A particle in a polyiamond of 22 triangles

·· ·· ▲A ·· ·· ·· ·· ··
▼B ▲C ▼D ▲E ·· ▲F ▼G ▲H
▲I ▼J ▲K ▼L ▲M ▼N ▲O ▼P
▼Q ·· ·· ▲R ▼S ▲T ▼U ··
·· ·· ·· ·· ·· ▼V ·· ··

These equilateral triangles of side 1 are joined along their common edges. Bound the lowest eigenvalue λ₁ of the continuum −∇² with hard walls. Which corners limit the accuracy?

Bounds are rounded outwards (lower ones down, upper ones up), and the tabulated levels μ are rounded down. Gaps come from the printed bounds.

The area is 11√3/2, so Faber–Krahn gives λ₁ ≥ 1.907. Along the three lattice directions, chord lengths ℓ are at most (4, 4, 3) in M; (4, 4, 2) in L; (4, 3, 2) in D, J, N, O, P, S and T. Each chord costs at least π²/ℓ², |∇ψ|² is 2/3 of the three squared derivatives' sum, and no triangle, listed or not, has a smaller Σ1/ℓ² than the first, so λ₁ ≥ (2π²/3)(1/16 + 1/16 + 1/9) ≥ 1.553.

Crouzeix–Raviart functions are linear on each triangle and match only at edge midpoints. Their lowest level μ obeys μu = 16u − 4s, where s sums u over the other edges of an edge's two triangles. By Collatz–Wielandt, the largest s/u for any positive u on the 24 inner edges bounds μ from below:

edge | u | s | s/u ≤
AD | 19 | 31 + 31 = 62 | 3.264
BC | 20 | 31 + 32 = 63 | 3.150
CD | 31 | 19 + 20 + 32 + 31 = 102 | 3.291
CJ | 32 | 20 + 31 + 22 + 32 = 105 | 3.282
DE | 31 | 19 + 31 + 51 = 101 | 3.259
EL | 51 | 31 + 51 + 85 = 167 | 3.275
FG | 21 | 56 + 12 = 68 | 3.239
FN | 56 | 21 + 91 + 72 = 184 | 3.286
GH | 12 | 21 + 17 = 38 | 3.167
HP | 17 | 12 + 42 = 54 | 3.177
IJ | 22 | 32 + 7 + 32 = 71 | 3.228
IQ | 7 | 22 | 3.143
JK | 32 | 32 + 22 + 51 = 105 | 3.282
KL | 51 | 51 + 32 + 85 = 168 | 3.295
LM | 85 | 51 + 51 + 91 + 87 = 280 | 3.295
MN | 91 | 56 + 85 + 87 + 72 = 300 | 3.297
MS | 87 | 85 + 91 + 46 + 64 = 286 | 3.288
NO | 72 | 56 + 91 + 42 + 48 = 237 | 3.292
OP | 42 | 17 + 72 + 48 = 137 | 3.262
OU | 48 | 72 + 42 + 44 = 158 | 3.292
RS | 46 | 87 + 64 = 151 | 3.283
ST | 64 | 87 + 46 + 44 + 33 = 210 | 3.282
TU | 44 | 48 + 64 + 33 = 145 | 3.296
TV | 33 | 64 + 44 = 108 | 3.273

So μ ≥ 16 − 4×300/91 = 256/91, from MN. Liu's bound 1/λ₁ ≤ 1/μ + (0.1893h)² allows for what such functions miss on triangles of side h. With h = 1 it gives λ₁ ≥ 2.555. From above, take a continuous piecewise linear ψ with these values on the lattice with h = 1/2, where dots lie on the wall:

             ·
           ·   ·
 ·   ·   ·   1   ·       ·   ·   ·
   ·   1   3   3   ·   ·   8   7   ·
     ·   3   5   5   ·  13  15   8   ·
   ·   1   3   5   9  17  20  12   ·
 ·   0   ·   ·   ·  14  19  14   ·
   ·   ·       ·   6  12  11   ·
     ·       ·   ·   ·   5   ·
                       ·   ·
                         ·

With Σψ² = 2678 and Σψψ′ = 6055 over neighbouring pairs, λ₁ ≤ 32(8034 − 6055)/(8034 + 6055) ≤ 4.495. On finer meshes, the same two methods give:

h | edges | μ | lower | upper | gap/upper | time
1/2 | 114 | 3.5027 | 3.396 | 4.485 | 24% | 7 ms
1/4 | 492 | 3.7475 | 3.716 | 4.103 | 9.4% | 10 ms
1/8 | 2040 | 3.8416 | 3.833 | 3.979 | 3.7% | 30 ms
1/16 | 8304 | 3.879 | 3.876 | 3.935 | 1.5% | 0.2 s (also bounding λ₂ to λ₅)

The finest mesh also proves λ₂ ≥ ρ = 5.22. For a normalized trial state u of energy Λ < ρ and a field σ with div σ = −Λu, let η² = ∫|σ − ∇u|². Lehmann–Goerisch gives 1/λ₁ ≤ 1/Λ + ρη²/(Λ²(ρ − Λ)).

degree | triangles | η² | lower | upper Λ | gap/upper | time
2 | 88 | 0.10 | 3.59 | 3.98 | 9.8% | 9 ms
4 | 88 | 0.0264 | 3.81 | 3.922 | 2.9% | 10 ms
2 | 208, graded | 0.0158 | 3.857 | 3.920 | 1.6% | 10 ms
4 | 328, graded | 0.000126 | 3.90497 | 3.90548 | 0.013% | 40 ms

At a corner of angle θ, ψ grows as r to the power 180°/θ. With degree 4 and no grading, the small triangles that touch singular corners hold these shares of η²:

corner shared by | angle | exponent | share
EFLMN | 300° | 3/5 | 54.5%
KLMRS | 300° | 3/5 | 40.0%
RSTV | 240° | 3/4 | 3.9%
BCIJ | 240° | 3/4 | 0.4%
ABCD | 240° | 3/4 | 0.4%
IJKQ | 240° | 3/4 | 0.3%
the other four together | – | – | 0.1%

The rest of the mesh holds 0.4%.